Sharing out the kinetic energy in H₇⁶⁺ as a piece of the face-centred cubic lattice

Nuclei 1–7, each of charge 1, are fixed at (0,1,1), (1,1,0), (2,0,0), (2,1,1), (2,2,0), (3,1,0) and (4,1,1), in units of 1/√2. An electron in ℝ³, at distances r₁, …, r₇ from them, has H = −½Δ − 1/r₁ − … − 1/r₇ in atomic units. How well do fragments of fewer than 7 nuclei bound its ground energy E from below?

Bounds are rounded outwards (lower ones down, upper ones up). Gaps, and the percentages of them closed, come from the printed bounds.

The point group C₂v makes the sites within {1,7}, {2,6} and {3,5} equivalent. The distances are
site | to 1 | to 2 | to 3 | to 4 | to 5 | to 6 | to 7
1 | 0 | 1 | 1.73 | 1.41 | 1.73 | 2.24 | 2.83
2 | 1 | 0 | 1 | 1 | 1 | 1.41 | 2.24
3 | 1.73 | 1 | 0 | 1 | 1.41 | 1 | 1.73
4 | 1.41 | 1 | 1 | 0 | 1 | 1 | 1.41

If H is an average of Hamiltonians with charges on fewer sites, E is at least the average of their ground energies, since H's ground state is a trial state for each of these fragments. If each fragment's weight is shared among its images under C₂v, it's enough to match the total charges 2 on {1,7}, 2 on {2,6}, 2 on {3,5} and 1 on {4}. Single atoms do best with charge 7 each and the weights 2/7, 2/7, 2/7 and 1/7, which gives E ≥ −24.5. For more sites, a search with linear programs picks weights, and charges in steps of 0.5. Beyond pairs it skips some sets of sites, favouring the most spread out. Pairs are certified in spheroidal coordinates, larger fragments by Birman–Schwinger.

With nearest-neighbour pairs:
−½Δ − 4/r₁ − 3/r₂ (sites 1 apart) ≥ −11.16, weight 1/2
−½Δ − 3/r₂ − 4/r₃ (sites 1 apart) ≥ −11.16, weight 1/6
−½Δ − 4/r₃ − 3/r₄ (sites 1 apart) ≥ −11.16, weight 1/3
The charges add up: (1/2)(4) = 2 on {1,7}; (1/2)(3) + (1/6)(3) = 2 on {2,6}; (1/6)(4) + (1/3)(4) = 2 on {3,5}; (1/3)(3) = 1 on {4}. So E ≥ −(1/2)(11.16) − (1/6)(11.16) − (1/3)(11.16) ≥ −11.16.

With all pairs:
−½Δ − 3.5/r₁ − 3.5/r₄ (sites 1.41 apart) ≥ −8.91, weight 2/7
−½Δ − 3.5/r₁ − 3.5/r₆ (sites 2.24 apart) ≥ −7.73, weight 2/7
−½Δ − 3.5/r₂ − 3.5/r₆ (sites 1.41 apart) ≥ −8.91, weight 1/7
−½Δ − 3.5/r₃ − 3.5/r₅ (sites 1.41 apart) ≥ −8.91, weight 2/7
The charges add up: (2/7)(3.5) + (2/7)(3.5) = 2 on {1,7}; (2/7)(3.5) + (1/7)(7) = 2 on {2,6}; (2/7)(7) = 2 on {3,5}; (2/7)(3.5) = 1 on {4}. So E ≥ −(2/7)(8.91) − (2/7)(7.73) − (1/7)(8.91) − (2/7)(8.91) ≥ −8.58.

With triples:
−½Δ − 2/r₁ − 2/r₂ − 2.5/r₆ (sites 1, 2.24, 1.41 apart) ≥ −6.05, weight 32/315
−½Δ − 2.5/r₁ − 2.5/r₃ − 2.5/r₅ (sites 1.73, 1.73, 1.41 apart) ≥ −6.88, weight 2/5
−½Δ − 2.5/r₁ − 2/r₄ − 2/r₆ (sites 1.41, 2.24, 1 apart) ≥ −6.05, weight 14/45
−½Δ − 3/r₁ − 2.5/r₄ − 2.5/r₆ ≥ −8.12, weight 2/315
−½Δ − 2.5/r₂ − 2/r₄ − 2.5/r₆ (sites 1, 1.41, 1 apart) ≥ −7.83, weight 19/105
The charges add up: (32/315)(2) + (2/5)(2.5) + (14/45)(2.5) + (2/315)(3) = 2 on {1,7}; (32/315)(4.5) + (14/45)(2) + (2/315)(2.5) + (19/105)(5) = 2 on {2,6}; (2/5)(5) = 2 on {3,5}; (14/45)(2) + (2/315)(2.5) + (19/105)(2) = 1 on {4}. So E ≥ −(32/315)(6.05) − (2/5)(6.88) − (14/45)(6.05) − (2/315)(8.12) − (19/105)(7.83) ≥ −6.72.

With quadruples:
−½Δ − 1.5/r₁ − 1.5/r₂ − 1.5/r₄ − 2/r₆ (sites 1, 1.41, 2.24, 1, 1.41, 1 apart) ≥ −6.04, weight 11/23
−½Δ − 1.5/r₁ − 1.5/r₃ − 1/r₄ − 1.5/r₅ (sites 1.73, 1.41, 1.73, 1, 1.41, 1 apart) ≥ −4.62, weight 2/23
−½Δ − 2/r₁ − 2/r₃ − 1.5/r₄ − 2/r₅ ≥ −6.98, weight 3/23
−½Δ − 2.5/r₁ − 2/r₃ − 2/r₅ − 1.5/r₆ (sites 1.73, 1.73, 2.24, 1.41, 1, 1 apart) ≥ −7.09, weight 5/23
−½Δ − 2/r₁ − 2/r₃ − 2/r₅ − 2/r₇ (sites 1.73, 1.73, 2.83, 1.41, 1.73, 1.73 apart) ≥ −6.26, weight 2/23
The charges add up: (11/23)(1.5) + (2/23)(1.5) + (3/23)(2) + (5/23)(2.5) + (2/23)(4) = 2 on {1,7}; (11/23)(3.5) + (5/23)(1.5) = 2 on {2,6}; (2/23)(3) + (3/23)(4) + (5/23)(4) + (2/23)(4) = 2 on {3,5}; (11/23)(1.5) + (2/23)(1) + (3/23)(1.5) = 1 on {4}. So E ≥ −(11/23)(6.04) − (2/23)(4.62) − (3/23)(6.98) − (5/23)(7.09) − (2/23)(6.26) ≥ −6.29.

All 7 nuclei together, with 12 Sturmian shells each, give −5.9617 ≤ E ≤ −5.9578 in 1.6 s. Gaps are measured from −5.9578.
fragments | site sets tried | lower | gap/(−E) | previous gap closed | added time
atoms | 4 | −24.5 | 311% | – | –
nearest-neighbour pairs | 4 | −11.16 | 87% | 72% | 0.3 s
all pairs | 10 | −8.58 | 44% | 50% | 0.3 s
triples | 12 | −6.72 | 13% | 71% | 11 s
quadruples | 9 | −6.29 | 5.6% | 56% | 20 s

By weight, the chosen pairs are 1.65 apart, against 1.42 over all 21 pairs. Searching again without one pair and its equivalents takes −8.58 to −8.82 for {3,5}, −8.70 for {1,6}, −8.66 for {1,4} and −8.62 for {2,6}. The pair bound lets each fragment choose its own state, with these uncertified moments:
state | ⟨−½Δ⟩ | ⟨1/r⟩ at 1,7 | ⟨1/r⟩ at 2,6 | ⟨1/r⟩ at 3,5 | ⟨1/r⟩ at 4
{1,4}, charges 3.5, 3.5 | 5.40 | 2.04 | – | – | 2.04
{1,6}, charges 3.5, 3.5 | 5.94 | 1.95 | 1.95 | – | –
{2,6}, charges 3.5, 3.5 | 5.40 | – | 2.04 | – | –
{3,5}, charges 3.5, 3.5 | 5.40 | – | – | 2.04 | –
all 7 | 1.6 | 0.688 | 1.21 | 1.17 | 1.41
On average they pay 5.55 of kinetic energy for 14.1 of attraction, where the real state pays 1.6 for 7.6.

The nuclei repel by at least 16.38, so the −11.16 from nearest-neighbour pairs, unlike the atoms' bound, puts this geometry above −0.5, the energy of hydrogen and 6 distant bare nuclei.